Casimir inequalities for the spin-1 Heisenberg chain of bow ties

Each cell n ∈ ℤ has spins aₙ, bₙ, cₙ, dₙ and fₙ of length 1 (ħ = 1), and

H = Σₙ [aₙ·cₙ + bₙ·cₙ + cₙ·dₙ + cₙ·fₙ + aₙ·bₙ + dₙ·fₙ + dₙ·aₙ₊₁ + fₙ·bₙ₊₁].

Bound the ground-state energy per cell, e, in exact rationals by adding angular momenta.

Bounds and percentage ranges are rounded outwards (lower ends down, upper ends up). The gap and percentages come from the printed bounds.

Averaged over n, let x = ⟨aₙ·cₙ + bₙ·cₙ + cₙ·dₙ + cₙ·fₙ⟩/4, y = ⟨aₙ·bₙ + dₙ·fₙ⟩/2 and z = ⟨dₙ·aₙ₊₁ + fₙ·bₙ₊₁⟩/2, so that e = 4x + 2y + 2z. A block here is two groups of spins, with one coupling inside each and one between them. The pairs in a group of total length A add up to [A(A + 1) − Σs(s + 1)]/2, and groups of lengths A ≥ B have a scalar product in [−B(A + 1), AB]. A block's lowest level, averaged over its images under the lattice's symmetries, is a linear inequality on the means, and a linear program combines these.

Single bonds give x ≥ −2, y ≥ −2 and z ≥ −2, so e ≥ −8 − 4 − 4 = −16.

Blocks of three spins:
- (a₁ + b₁ + c₁)² ≥ 0 puts its three pairs' sum at or above (0 − 3×2)/2, so 2x + y ≥ −3 (the last optimum had −6).
Then e = 2(2x + y) + 2z ≥ −6 − 4 = −10. An optimal point is x = −1, y = −1, z = −2. Such blocks of four, five or six gain nothing in x, y and z alone.

Bring in the uncoupled p = ⟨dₙ·bₙ₊₁ + fₙ·aₙ₊₁⟩/2 and q = ⟨cₙ·aₙ₊₁ + cₙ·bₙ₊₁ + dₙ·cₙ₊₁ + fₙ·cₙ₊₁⟩/4, which must cancel in the end:
- With c₁ + f₁ + a₂ of length 0, 1, 2 or 3, 2 d₁·(c₁ + f₁ + a₂) + c₁·f₁ + c₁·a₂ + f₁·a₂ is at least 0 − 3 = −3, −4 − 2 = −6, −6 + 0 = −6 or −8 + 3 = −5, so 3x + 2y + 2z + p + q ≥ −6.
- With c₁ + f₁ of length 0, 1 or 2, −a₂·(c₁ + f₁) + c₁·f₁ is at least 0 − 2 = −2, −1 − 1 = −2 or −2 + 1 = −1, so x − p − q ≥ −2.
Then e = (3x + 2y + 2z + p + q) + (x − p − q) ≥ −6 − 2 = −8. An optimal point is x = −5/4, y = 0, z = −3/2, p = 1/4, q = 1/2.

All two-group blocks of up to six among seven consecutive spins (ordered a₁, b₁, c₁, d₁, f₁, a₂, …), with 12 unknowns, stay at −8. The uncoupled p and q were picked with hindsight, by trying subsets of the means in this program's certificate.

From above, take products of blocks in which two groups at full length are coupled to their least total spin. The projection theorem gives the moments, and a bond between blocks has their product. Periods of 1 and 2 cells were searched.
- Single spins, repeated every cell: point a₁, c₁, f₁ up and b₁, d₁ down. Then x = (−2×1 + 2×1)/4 = 0, y = −1 and z = −1, so e ≤ −4.
- Pairs, repeated every two cells: couple f₁ with b₂ to a singlet, so that ⟨f₁·b₂⟩ = −2; likewise d₂ with a₃; point b₁, d₁, c₂ up and c₁, a₂, f₂ down. Then x = (−4×1 + 4×0)/8 = −1/2, y = 0 and z = (−2×1 − 2×2)/4 = −3/2, so e ≤ −5.
- Up to five spins, repeated every two cells: couple c₁ + a₂ (spin 2) with d₁ + c₂ (spin 2) to a singlet, so that, for example, ⟨c₁·d₁⟩ = −3/2; likewise d₂ + b₃ with f₂ + a₃; couple f₁ with b₂ to a singlet, so that ⟨f₁·b₂⟩ = −2. Then x = (6×0 − 2×3/2)/8 = −3/8, y = (−2×3/2 + 2×0)/4 = −3/4 and z = (−3×3/2 − 2)/4 = −13/8, so e ≤ −25/4 = −6.25.

Numerically, locally translation-invariant density matrices on 7 spins certify e ≥ −7.553 (0.3 s for the best cluster tried), and a matrix-product state of bond dimension 32 certifies e ≤ −7.187 (1 s). The gap between the rational bounds −8 and −25/4 is 1.75, about 24% of |e| ≈ 7.187. By the numerical bounds, the rational lower bound's own error is 25 to 47% of that gap.

The matrix-product state has x = −0.670, y = −0.716, z = −1.537, p = 0.511 and q = 0.436 (uncertified). Its excess over −8, which includes its own error, is the sum of each inequality's slack times its multiplier:

inequality | slack | multiplier | product
3x + 2y + 2z + p + q ≥ −6 | 0.431 | 1 | 0.431
x − p − q ≥ −2 | 0.383 | 1 | 0.383

These products, from the rounded means, add up to 0.814.